The best shape of cluster for the t–J model on the square-octagon lattice at n = 3/4

Spin-½ electrons move on an infinite two-dimensional lattice with sites A, B, C and D in each cell, and the operators c are projected so that no site is doubly occupied. Each cell's bonds, with the far end's cell offset in brackets, are of two types:
  α (in squares): A–B, A–D, B–C, C–D, with t = 1, J = 2
  β (between squares): A–C(1,0), B–D(0,1), with t = 0.5, J = 0.5
Each site has three bonds.

  H = Σ_bonds [−t T_ij + J(S_i·S_j − (1/4) n_i n_j)],

with T_ij = Σ_σ (c†_iσ c_jσ + h.c.), n_i = n_i↑ + n_i↓ and S_i the spin at i. There are n = 3/4 electrons per site, or 3 per cell, and e is the ground-state energy per site.

Which of these clusters of five sites gives the highest lower bound on e? Sites are named by position, so B10 is site B of cell (1,0).
  (a) A00 A10 B10 C10 C20
  (b) A00 B00 A01 D01 C10
  (c) A00 B00 C00 D01 C10
  (d) A00 B00 C00 B10 C10
  (e) A00 B00 C00 A01 D01
  (f) A00 B00 C00 D00 D01

Bounds are rounded outwards (lower ones down, upper ones up). Gaps come from the printed numbers.

Averaging a ground state over the lattice's symmetries keeps its energy and gives equivalent terms equal means. All sites are equivalent. So if a cluster operator h has the same total coefficient, for each type of term, as one cell of H − μ Σ n_i, then 4e − 3μ = ⟨h⟩, which is at least the lowest level λ of h over all sectors of particle number and Sᶻ. Each bound has its own best μ, and a cluster's means refer to a mixture of the lowest states of h with the right density. A cell has four α bonds and two β bonds, so with the sites numbered as listed, equal weights are:
cluster | bonds | shape | weight of a bond (α, β) | of a site
(a) | α 23 34, β 14 25 | path | 2, 1 | 4/5
(b) | α 12 34, β 15 24 | path | 2, 1 | 4/5
(c) | α 12 23, β 15 24 | tree | 2, 1 | 4/5
(d) | α 12 23 45, β 15 | path | 4/3, 2 | 4/5
(e) | α 12 23 45, β 25 | tree | 4/3, 2 | 4/5
(f) | α 12 14 23 34, β 25 | 4-ring, one dangling site | 1, 2 | 4/5

Upper bounds come from trial states. Uncorrelated sites, filled at random, have energy −81/256. A Fermi sea with one fixed spin direction on each site in a tripled cell (a net spin of 0.04 per site, densities that differ by up to 0.77 on equivalent sites) gives e ≤ −0.8698. Separate strips holding 11/12 of the bonds, in matrix-product states of bond dimension 120, give e ≤ −1.2982. A gap is the distance from a lower bound to −1.2982, relative to the energy −81/256 + 1.2982 ≈ 0.9818 gained over the uncorrelated sites.

Each bound is at its best μ. N lists the particle numbers in one optimal mixture, with uncertified probabilities.
cluster | equal weights | optimized weights | gap | N | seconds
(a) | −1.6267 | −1.5177 | 22% | 3 (0.25), 4 (0.75) | <0.1
(b) | −1.9370 | −1.6335 | 34% | 3 (0.458), 4 (0.327), 5 (0.213), others (0.002) | 0.1
(c) | −1.5969 | −1.4478 | 15% | 2 (0.04), 3 (0.40), 4 (0.33), 5 (0.23) | 0.1
(d) | −1.5924 | −1.5180 | 22% | 3 (0.25), 4 (0.75) | 0.1
(e) | −1.5680 | −1.4476 | 15% | 2 (0.01), 3 (0.37), 4 (0.49), 5 (0.13) | 0.1
(f) | −1.5224 | −1.3465 | 4.9% | 3 (0.524), 4 (0.202), 5 (0.274) | 0.1

Cluster (f) is best either way. Here a cluster with more bonds always gives the better optimized bound. Reweighting helps (b) most, by 0.3035.

The weights of (b), at μ = −1.74, round to
  h = −1.97 T_12 − 2.03 T_34 − 0.21 T_15 − 0.79 T_24 + 4.43 S_1·S_2 + 3.57 S_3·S_4 + 0.1 S_1·S_5 + 0.9 S_2·S_4 − 0.71 n_1 n_2 − 1.29 n_3 n_4 − 0.36 n_1 n_5 + 0.11 n_2 n_4 + 1.95 n_1 + 1.56 n_2 + 1.71 n_3 + 1.53 n_4 + 0.21 n_5.
With 0, 1, 2, … electrons the lowest levels are about 0.00, −0.79, −1.319, −1.316, −1.312, −1.310. The proved minimum gives e ≥ [−1.3186 − 1.74 × 3]/4 ≥ −1.6347. A separate certificate, not shown, has less rounded coefficients, and its own minimum over all particle numbers gives −1.6335.

The weights of (e), at μ = −0.58, round to
  h = −3.69(T_12 + T_23)/2 − 0.31 T_45 − T_25 + 8(S_1·S_2 + S_2·S_3)/2 + S_2·S_5 − 1.34(n_1 n_2 + n_2 n_3)/2 − 0.66 n_4 n_5 − 0.25 n_2 n_5 − 0.14(n_1 + n_3)/2 + 1.77 n_2 + 0.35 n_4 + 0.34 n_5.
The levels are about 0.00, −2.07, −4.050, −4.048, −4.052, −4.052. The proved minimum gives e ≥ [−4.0523 − 0.58 × 3]/4 ≥ −1.4481. A separate certificate with less rounded coefficients gives −1.4476.

For (f), at μ = −0.93, h is the sum over rows of the coefficient times the average of the operators.
operators | equal share | mean at equal shares (uncertified) | optimized coefficient, rounded
T_ij on α bonds, total −4:
  T_12, T_23 | 1/2 | 0.13 | −2.47
  T_14, T_34 | 1/2 | 0.08 | −1.53
S_i·S_j on α bonds, total 8:
  S_1·S_2, S_2·S_3 | 1/2 | −0.40 | 5.98
  S_1·S_4, S_3·S_4 | 1/2 | −0.45 | 2.02
n_i n_j on α bonds, total −2:
  n_1 n_2, n_2 n_3 | 1/2 | 0.79 | −3.07
  n_1 n_4, n_3 n_4 | 1/2 | 0.88 | 1.07
n_i, total 3.72:
  n_1, n_3 | 2/5 | 0.92 | 1.71
  n_2 | 1/5 | 0.85 | 2.69
  n_4 | 1/5 | 0.93 | −0.64
  n_5 | 1/5 | 0.13 | −0.04
The terms that leave no choice add −T_25 + S_2·S_5 − 0.25 n_2 n_5.
The levels are about 0.00, −1.46, −2.589, −2.595, −2.598, −2.599. The proved minimum gives e ≥ [−2.5994 − 0.93 × 3]/4 ≥ −1.3474. A separate certificate with less rounded coefficients gives −1.3465. Equal weights let ⟨n_4⟩ exceed ⟨n_5⟩ by 0.80, and the optimum brings both to about 0.75.

The gap 0.0483 of (f) splits among the terms of H by the difference of their uncertified means:
term | coefficient per site | mean in the bound | in the best trial state | part of the gap
T_ij on α bonds | −1 | 0.3312 | 0.3274 | 0.004
T_ij on β bonds | −0.25 | 0.3638 | 0.0874 | 0.069
S_i·S_j on α bonds | 2 | −0.2925 | −0.3089 | −0.033
n_i n_j on α bonds | −0.5 | 0.5724 | 0.5835 | −0.006
S_i·S_j on β bonds | 0.25 | −0.0858 | −0.0182 | 0.017
n_i n_j on β bonds | −0.0625 | 0.5073 | 0.5600 | −0.003

Two shapes can share H, each adding its own λ. Pairing (f) with (a), (b), (c), (d) or (e) gains nothing at this precision.

Result: −1.3465 ≤ e ≤ −1.2982, a gap of 4.9%. The lower bound comes from the separate certificate for cluster (f). The best mean-field energy found, −0.8698, is too high by 0.4284 to 0.4767.

With J tripled, the optimized bounds become (a) −3.7131, (b) −4.6477, (c) −3.5845, (d) −3.7131, (e) −3.5845 and (f) −3.5543, so the lead is unchanged.